The number of promoted electrons in nitrosoethylene from density matrices under an energy cap

Nitrosoethylene, C₂H₃NO, is the planar all-trans zigzag CH₂–CH–N–O, numbered 1 to 4 in that order. Its chain bonds lie in the yz plane at ±30° to +y, with the even atoms towards +z, and all its angles are 120°. It has C1–C2 = 1.34, C2–N3 = 1.41, N3–O4 = 1.21 and C–H = 1.09 Å. Ĥ is the Coulomb Hamiltonian of 4 π electrons (26 more are frozen) in 4 orbitals: π₁² π₂² of Hartree–Fock (RHF) in cc-pVDZ, and the 2 virtual π combinations closest to the STO-3G space. Its rounded integrals define a finite-basis problem, not the continuum one. Energies are in mEh, with totals counted from E(RHF) = −206.691 Eh. The Fock levels are π₁ −595 (46% on O4), π₂ −405, π₃ 125 (35% on N3) and π₄ 314 (42% on C2). Percentages are uncertified weights of orbitals on atoms and, below, of vectors in excitations i → a of the RHF determinant (only the largest are listed).

ψ is the lowest of 20 ¹A′ states (in Cs), and A is the number of promoted electrons, the total occupation of the orbitals that RHF leaves empty. Operators are projected on these states. Enclose ⟨A⟩ in ψ by semidefinite programs over the 86 elements of the one- and two-electron density matrices, given the electron number N, the spin S and an upper bound U on the energy. Bounds are rounded outwards. Widths are taken from the printed bounds; other table entries, intermediate steps and diagnostics use unrounded values.

The one-electron matrix of A has the rounded eigenvalues 0 (×2), 1 (×2). Filling the unrounded ones from either end with 2 pairs gives A₋ = 0 ≤ A ≤ A₊ = 4. Every state has ⟨O†O⟩ ≥ 0 for O ~ aa (D), a†a† (Q) and a†a (G), and ⟨O†O + OO†⟩ ≥ 0 for aaa (T1) and a†aa (T2). For O ~ a†a that keep its spin and spatial symmetry, the eigenstate ψ also obeys 6 Brillouin equations ⟨[Ĥ, O]⟩ = 0 (B) and, being the lowest, stability, ⟨[O†, [Ĥ, O]]⟩ ≥ 0 (St). So ⟨A⟩ lies between the extremes of A over all density matrices that pass these tests and have ⟨Ĥ⟩ ≤ U; no gap is needed. With U = −67.13, from full CI, verified dual solutions give these intervals, whose widths are in units of 0.177, the distance from RHF's 0 to the uncertified true 0.177:
conditions | largest block | seconds | energy ≥ | ⟨A⟩ | width
D and occupations ≤ 2 | 10 | 0.056 | −637 | [A₋, 2.15] | 12
DQ | 10 | 0.061 | −86 | [0.04, 0.58] | 3.1
DQG | 16 | 0.088 | −68.9 | [0.12, 0.25] | 0.73
DQG + B | 16 | 0.081 | −68.9 | [0.12, 0.25] | 0.73
DQG + T1 + T2 | 64 | 0.33 | −67.134 | [0.1749, 0.1797] | 0.027
DQG + T1 + T2 + B | 64 | 0.33 | −67.134 | [0.1750, 0.1797] | 0.027

B removes under 3% of the DQG width. It cannot raise the energy bound, since the relaxed set is closed under orbital rotations. T1 and T2 take the distance from that bound to U from 1.77 to 0.004, for which a square-root law predicts a width of 0.13×√(0.004/1.77) ≈ 0.0062; it is 0.0048. Keeping occupations between 0 and 2, DQG + B gives [0.11, 0.29] without D, [0.12, 0.27] without Q and [0.04, 0.58] without G.

On states of this N and S, with the squares O†O sorted by O's spin, the DQG certificates read, with rounded multipliers, A − 0.12 ⪰ 0.0139(U − Ĥ) + squares, whose mean in ψ includes 44% from triplet G, 20% from singlet G and 20% from singlet D; and 0.25 − A ⪰ 0.0193(U − Ĥ) + squares, whose mean in ψ includes 36% from triplet G, 29% from singlet D and 18% from singlet G. DQG's extreme one-electron density matrices (uncertified) differ most in:
element | of A | at the minimum | in ψ | at the maximum
π₃ | 1 | 0.082 | 0.119 | 0.161
π₂ | 0 | 1.937 | 1.910 | 1.871
π₁ | 0 | 1.936 | 1.913 | 1.887
π₄ | 1 | 0.045 | 0.058 | 0.080
The minimum has |⟨[Ĥ, O]⟩| = 4.8 for the rotation of π₂ into π₃, and a violated doublet T2 condition, led by a†(π₂) a(π₃) a(π₁). The maximum has |⟨[Ĥ, O]⟩| = 4.9 for the rotation of π₂ into π₃, and a violated doublet T2 condition, led by a†(π₂) a(π₃) a(π₁).

Looser caps give these intervals, beside the extremes over genuine states under the same cap:
cap U | all ¹A′ states (uncertified) | DQG | DQG + B | DQG + B + St
none | – | [A₋, A₊] | [A₋, 3.68] | [A₋, 2.15]
0 (RHF) | [0.00, 0.70] | [A₋, 0.72] | [A₋, 0.72] | [A₋, 0.72]
−64.6 (CISD) | [0.12, 0.25] | [0.10, 0.29] | [0.10, 0.29] | [0.10, 0.29]
−67.13 (full CI) | [0.1750, 0.1797] | [0.12, 0.25] | [0.12, 0.25] | [0.12, 0.25]

With no cap, B and St leave 54% of DQG's interval, and B alone 92%. Every other configuration has A ≥ 1, so the RHF determinant has a weight of at least 0.8203 in ψ.